Bound states of a waveguide link with two leads

· · · A · · · · ·
· · B C D · E · ·
· · · F G H I J K
← L M N O · · P ·
· Q · · R S · · ·
· · · · ↓ · · · ·

A to S are unit squares. Each arrow continues its row or column to infinity. With hard walls, bound the eigenvalues λₙ of −∇² below the continuum.

Bounds are rounded outwards (lower ones down, upper ones up). Gaps and binding energies come from the printed numbers.

The leads are 1 wide, so the continuum's edge is π² = 9.869604. Cutting off the leads and separating these pieces, with Neumann conditions on all sides that aren't entirely wall, can only lower any level that lies below the edge:

piece | size | hard on | levels/π²
A | 1×1 | left, right, top | too high: 1 + (1/2)² = 5/4
B | 1×1 | left, bottom, top | too high: (1/2)² + 1 = 5/4
CFN | 1×3 | bottom | 0 + (1/6)² = 1/36; 0 + (1/2)² = 1/4; 0 + (5/6)² = 25/36; too high: 1 + (1/6)² = 37/36
DGOR | 1×4 | top | 0 + (1/8)² = 1/64; 0 + (3/8)² = 9/64; 0 + (5/8)² = 25/64; 0 + (7/8)² = 49/64; too high: 1 + (1/8)² = 65/64
EI, JP, LQ | 1×2 | bottom, top | 0 + (1/2)² = 1/4; too high: 0 + 1 = 1
H, M | 1×1 | bottom, top | too high: 0 + 1 = 1
K, S | 1×1 | right, bottom, top | too high: (1/2)² + 1 = 5/4

With ten values below 1, at most ten levels lie there. Hard walls around CDFGNO (2×3, with 13/36 and 25/36) prove at least two.

Cut each lead off. A hard wall at the cut raises the levels. A Robin wall with the coefficient κ = √(t − ε), where t is that lead's threshold, can only lower any level that lies below the energy ε. With ε at the edge, finite elements (Lehmann–Goerisch from below, Ritz from above) bracket the count:

lead kept, in widths | Robin levels ≥ | hard levels ≤ | count | time
0 | 3.011, 5.599, 7.084, 7.137, 7.312, 8.077, 9.467, 10.08 | 3.014, 5.648, 7.307, 8.002, 8.969, 9.429, 9.591, 10.77 | 7 | 0.7 s
1/2 | 3.012, 5.628, 7.304, 7.739, 7.786, 8.163, 9.468, 10.09 | 3.013, 5.635, 7.307, 7.929, 8.199, 8.472, 9.477, 10.32 | 7 | 0.7 s
3/2 | 3.012, 5.631, 7.304, 7.847, 7.956, 8.249, 9.470, 10.06 | 3.013, 5.632, 7.306, 7.860, 7.983, 8.274, 9.474, 10.18 | 7 | 0.8 s

Putting ε at each level gives the lower bounds below, and trial tails that decay at the rate κ give the upper ones. Binding is the edge minus the upper bound.

n | κ | lower | upper | binding/edge | gap/binding
1 | 2.618 | 3.01233 | 3.01235 | 69.5% | 0.00029%
2 | 2.058 | 5.63155 | 5.63164 | 42.9% | 0.0021%
3 | 1.601 | 7.30538 | 7.30556 | 26.0% | 0.0070%
4 | 1.419 | 7.85356 | 7.85378 | 20.4% | 0.011%
5 | 1.378 | 7.96938 | 7.96961 | 19.3% | 0.012%
6 | 1.268 | 8.26090 | 8.26119 | 16.3% | 0.018%
7 | 0.6302 | 9.47197 | 9.47222 | 4.03% | 0.063%

So exactly seven levels lie below the edge. The maps give the trial probabilities in percent (uncertified), with the sign of ψ, or ± where both signs matter.

n = 1, with under 1% in the leads:
 ·  · <1  ·  ·  ·  ·  ·
 · <1 13 10  · <1  ·  ·
 ·  · 25 31  1 <1 <1 <1
<1 <1 10 10  ·  · <1  ·
<1  ·  · <1 <1  ·  ·  ·

n = 2, with under 1% in the leads:
  ·   ·  +2   ·   ·   ·   ·   ·
  ·  +2 +32 +11   ·  <1   ·   ·
  ·   ·  ±7  ±6  <1  <1  <1  <1
 <1  −1 −17 −19   ·   ·  <1   ·
 <1   ·   ·  −3  <1   ·   ·   ·

n = 3, with under 1% in the leads:
  ·   ·  <1   ·   ·   ·   ·   ·
  ·  <1  −1  <1   ·  +7   ·   ·
  ·   ·  <1  +1  +5 +39 +37  +3
 <1  <1  −1  <1   ·   ·  +6   ·
 <1   ·   ·  <1  <1   ·   ·   ·

n = 4, with 5% in the leads:
  ·   ·  +3   ·   ·   ·   ·   ·
  ·  +3 +16  ±2   ·  <1   ·   ·
  ·   ·  ±1 −18  −3  +1  +2  <1
 +4  +2  +4  +6   ·   ·  <1   ·
 +1   ·   · +24  +5   ·   ·   ·

n = 5, with 11% in the leads:
  ·   ·  <1   ·   ·   ·   ·   ·
  ·  <1  <1  <1   ·  <1   ·   ·
  ·   ·  +2  −1  <1  <1  <1  <1
+39 +10  +4  −4   ·   ·  <1   ·
 +8   ·   · −17  −4   ·   ·   ·

n = 6, with 8% in the leads:
  ·   ·  <1   ·   ·   ·   ·   ·
  ·  −1  −4  +4   ·  <1   ·   ·
  ·   ·  −7 +13  +4  <1  −2  <1
+19  ±2 −13  ±2   ·   ·  <1   ·
 +4   ·   · +14  +3   ·   ·   ·

n = 7, with under 1% in the leads:
  ·   ·  −1   ·   ·   ·   ·   ·
  ·  −1  −2  +1   ·  −9   ·   ·
  ·   ·  +1  ±1 −10 −27 +29  +8
 <1  <1  −1  <1   ·   ·  +9   ·
 <1   ·   ·  <1  <1   ·   ·   ·